Two strictly correlated electrons in a dome-shaped cloud with a dome-shaped core

In continuous three-dimensional space, two electrons have a density ρ that is the sum of a part ∝ √(1 − r²/4) for r < 2, holding 0.25, and a part ∝ (1 − r²/100)^(3/2) for r < 10, holding 1.75. Pairs at distance d repel with w = exp(−d/5)/d. V is the least mean repulsion of any plan, a joint distribution of the two positions with density ρ.

Bounds on the repulsion are rounded outwards (lower ones down, upper ones up). Gaps come from the printed numbers.

The distance is at most r₁ + r₂, with equality on opposite sides of the centre. Its mean is therefore at most ∫rρ ≈ 0.25·1.358 + 1.75·5.821 ≈ 10.53, and as w is falling and convex, V ≥ w(∫rρ) ≥ 0.0115. Convexity also makes it best to match small radii with large ones, since swapping partners brings two distances closer together whenever one pair has both larger radii. With N(r) the mean number within r, the optimal plan has N(r₁) = t and N(r₂) = 2 − t, for t uniform in (0, 1). The two radii meet at r = 5.55.

To bound its energy, cut t into K equal slices. Since w is convex, a pair's mean repulsion in a slice is at least w at its mean distance (Jensen), and at most the chord of w there, drawn across all distances that the positions' ranges allow (w at the least, if they are unbounded). For K = 5, with the chords from unrounded radii:
t | inner radius | outer radius | mean distance | repulsion ≥ | ≤
0 to 0.2 | 0 to 1.63 | 8.16 to 10.0 | 1.180 + 8.736 | 0.01387 | 0.01608
0.2 to 0.4 | 1.63 to 3.02 | 7.41 to 8.16 | 2.199 + 7.770 | 0.01366 | 0.01443
0.4 to 0.6 | 3.02 to 4.10 | 6.77 to 7.41 | 3.602 + 7.085 | 0.01103 | 0.01144
0.6 to 0.8 | 4.10 to 4.88 | 6.16 to 6.77 | 4.5069 + 6.4669 | 0.01015 | 0.01038
0.8 to 1 | 4.88 to 5.55 | 5.55 to 6.16 | 5.222 + 5.859 | 0.00983 | 0.01003

Averaging over the slices, with the last upper bound standing for V in gap/V:
K | V ≥ | V ≤ | gap/V | time
1 | 0.0115 | 0.0313 | 169% | <0.01 s
2 | 0.0116 | 0.0163 | 40% | <0.01 s
5 | 0.011708 | 0.012472 | 6.5% | 0.01 s
20 | 0.011722 | 0.011783 | 0.52% | 0.03 s
100 | 0.0117236 | 0.0117270 | 0.029% | 0.2 s
500 | 0.011723711 | 0.011723913 | 0.0017% | 0.8 s

The dual certificate is the Kantorovich potential u, with u′(r) = w′(r + f), where f is the partner's radius, and u(∞) = 0. Then u(r₁) + u(r₂) − w(d) is greatest on the plan, where it equals 0.0498, so V = ∫ρu − 0.0498. Uncertified values:
r | N(r) | f | w(r + f) | u(r) | u(f)
0.56 | 0.010 | 9.50 | 0.0133 | 0.0476 | 0.0155
0.97 | 0.050 | 9.02 | 0.0136 | 0.0459 | 0.0175
1.4 | 0.138 | 8.46 | 0.0141 | 0.0442 | 0.0198
2.1 | 0.303 | 7.75 | 0.0142 | 0.0411 | 0.0229
3.3 | 0.443 | 7.27 | 0.0114 | 0.0366 | 0.0247
4.1 | 0.599 | 6.77 | 0.0105 | 0.0340 | 0.0263
4.7 | 0.749 | 6.32 | 0.0100 | 0.0322 | 0.0276
5.2 | 0.892 | 5.88 | 0.0098 | 0.0308 | 0.0289
5.7 | 1.048 | 5.39 | 0.0098 | 0.0294 | 0.0302
6.5 | 1.311 | 4.47 | 0.0102 | 0.0271 | 0.0329
7.4 | 1.597 | 3.04 | 0.0119 | 0.0242 | 0.0375
8.4 | 1.851 | 1.44 | 0.0142 | 0.0200 | 0.0440